The hyperfine ground state of a copper complex with 17 nuclei

A spin 1/2, S₁, has H = Σ A S₁·I (model values, MHz) with 1 × ⁶³Cu (I = 3/2, A = 30), 8 × ¹H (I = 1/2, A = 24), 4 × ¹⁴N (I = 1, A = 15) and 4 × ¹⁴N (I = 1, A = 5). Bound the lowest energy E₀.

Bounds are rounded outwards (lower ones down, upper ones up), term by term in the sums for δ. Errors come from the printed bounds.

E₀ is at least the sum of the minima of H's parts, and for spins a ≤ b a dot product lies between −a(b+1) and ab. Nucleus by nucleus, E₀ ≥ −30×(1/2)×(3/2 + 1) − 8×24×(1/2)×(1/2 + 1) − 4×15×(1/2)×(1 + 1) − 4×5×(1/2)×(1 + 1) = −261.5.

Call the groups' total spins S₂ to S₅. A star of bonds has no sign problem, so by Perron–Frobenius the ground state has each at its largest size, K = 3/2 for S₂, 8×1/2 = 4 for S₃, 4×1 = 4 for S₄ and 4×1 = 4 for S₅. Lieb–Mattis gives its total spin, S = |3/2 + 4 + 4 + 4 − 1/2| = 13. The collinear state gives E₀ ≤ −(1/2)×(30×3/2 + 24×4 + 15×4 + 5×4) = −110.5, and group by group E₀ ≥ −30×(1/2)×(3/2 + 1) − 24×(1/2)×(4 + 1) − 15×(1/2)×(4 + 1) − 5×(1/2)×(4 + 1) = −147.5.

Slice the couplings into nested layers, each with one coupling to a sum of spins S(…):
  6 S₁·S₂ ≥ −6×(1/2)×(3/2 + 1) = −7.5
  9 S₁·S(2,3) ≥ −9×(1/2)×(11/2 + 1) = −29.25
  10 S₁·S(2,3,4) ≥ −10×(1/2)×(19/2 + 1) = −52.5
  5 S₁·S(2,3,4,5) ≥ −5×(1/2)×(27/2 + 1) = −36.25
So E₀ ≥ −125.5.

For spin 1/2 and A > 0 the ground state has every group up and the central spin down, mixed with single flip-flops. Its energy is −ΣAK/2 − δ, where the secular equation reads δ = Σ A²K/(2ΣAK + 2δ − A). Here 2ΣAK = 442 and A²K = 30²×3/2 = 1350, 24²×4 = 2304, 15²×4 = 900, 5²×4 = 100. The right side falls with δ, so upper and lower bounds alternate, starting from half the largest A:
  δ ≤ 15 gives δ ≥ 1350/442 + 2304/448 + 900/457 + 100/467 ≥ 3.05 + 5.14 + 1.96 + 0.21 = 10.36
  δ ≥ 10.36 gives δ ≤ 1350/432.72 + 2304/438.72 + 900/447.72 + 100/457.72 ≤ 3.12 + 5.26 + 2.02 + 0.22 = 10.62
  δ ≤ 10.62 gives δ ≥ 1350/433.24 + 2304/439.24 + 900/448.24 + 100/458.24 ≥ 3.116 + 5.245 + 2.007 + 0.218 = 10.586
  δ ≥ 10.586 gives δ ≤ 1350/433.172 + 2304/439.172 + 900/448.172 + 100/458.172 ≤ 3.117 + 5.247 + 2.009 + 0.219 = 10.592
So E₀ ≥ −(442/4 + 10.592) = −121.092, and E₀ ≤ −121.086.

From above, couple spins of sizes a and b to c (a ⊗ b → c), step by step. In a coupled state Sᵢ acts as gᵢS(X) (projection theorem), with g = 1 at first. Joining X to Y adds the energy G times the product S(X)·S(Y), where G = Σ A gᵢgⱼ over the bonds between them:
  Align S(2,3,4) to 19/2: g = 3/19 for spin 3/2 and 8/19 for spin 4.
  S₁ with S(2,3,4), 1/2 ⊗ 19/2 → 9: product (90 − 0.75 − 99.75)/2 = −5.25, G = 30×(3/19) + 24×(8/19) + 15×(8/19) = 402/19, energy −4221/38; g scales by (0.75 − 5.25)/90 = −1/20 and 21/20.
  S(1,2,3,4) with S₅, 9 ⊗ 4 → 13: product (182 − 90 − 20)/2 = 36, G = 5×(−1/20) = −0.25, energy −9.
So E₀ ≤ −4221/38 − 9 = −4563/38, with S = 13.

Diagonalizing 5 states certifies −121.0891 ≤ E₀ ≤ −121.0890 MHz. Measured from the upper end, and relative to the 10.589 that it gains below the collinear state, the errors are 1326% for nuclei, 249% for groups, 42% for layers, 0.028% for δ's lower bound on E₀ and 9.5% for the coupled state. At total Sᶻ = 13, ⟨Sᶻ⟩ ≈ −0.454 for S₁, 1.486 for S₂, 3.977 for S₃, 3.991 for S₄ and 3.999 for S₅, which add up to it apart from rounding.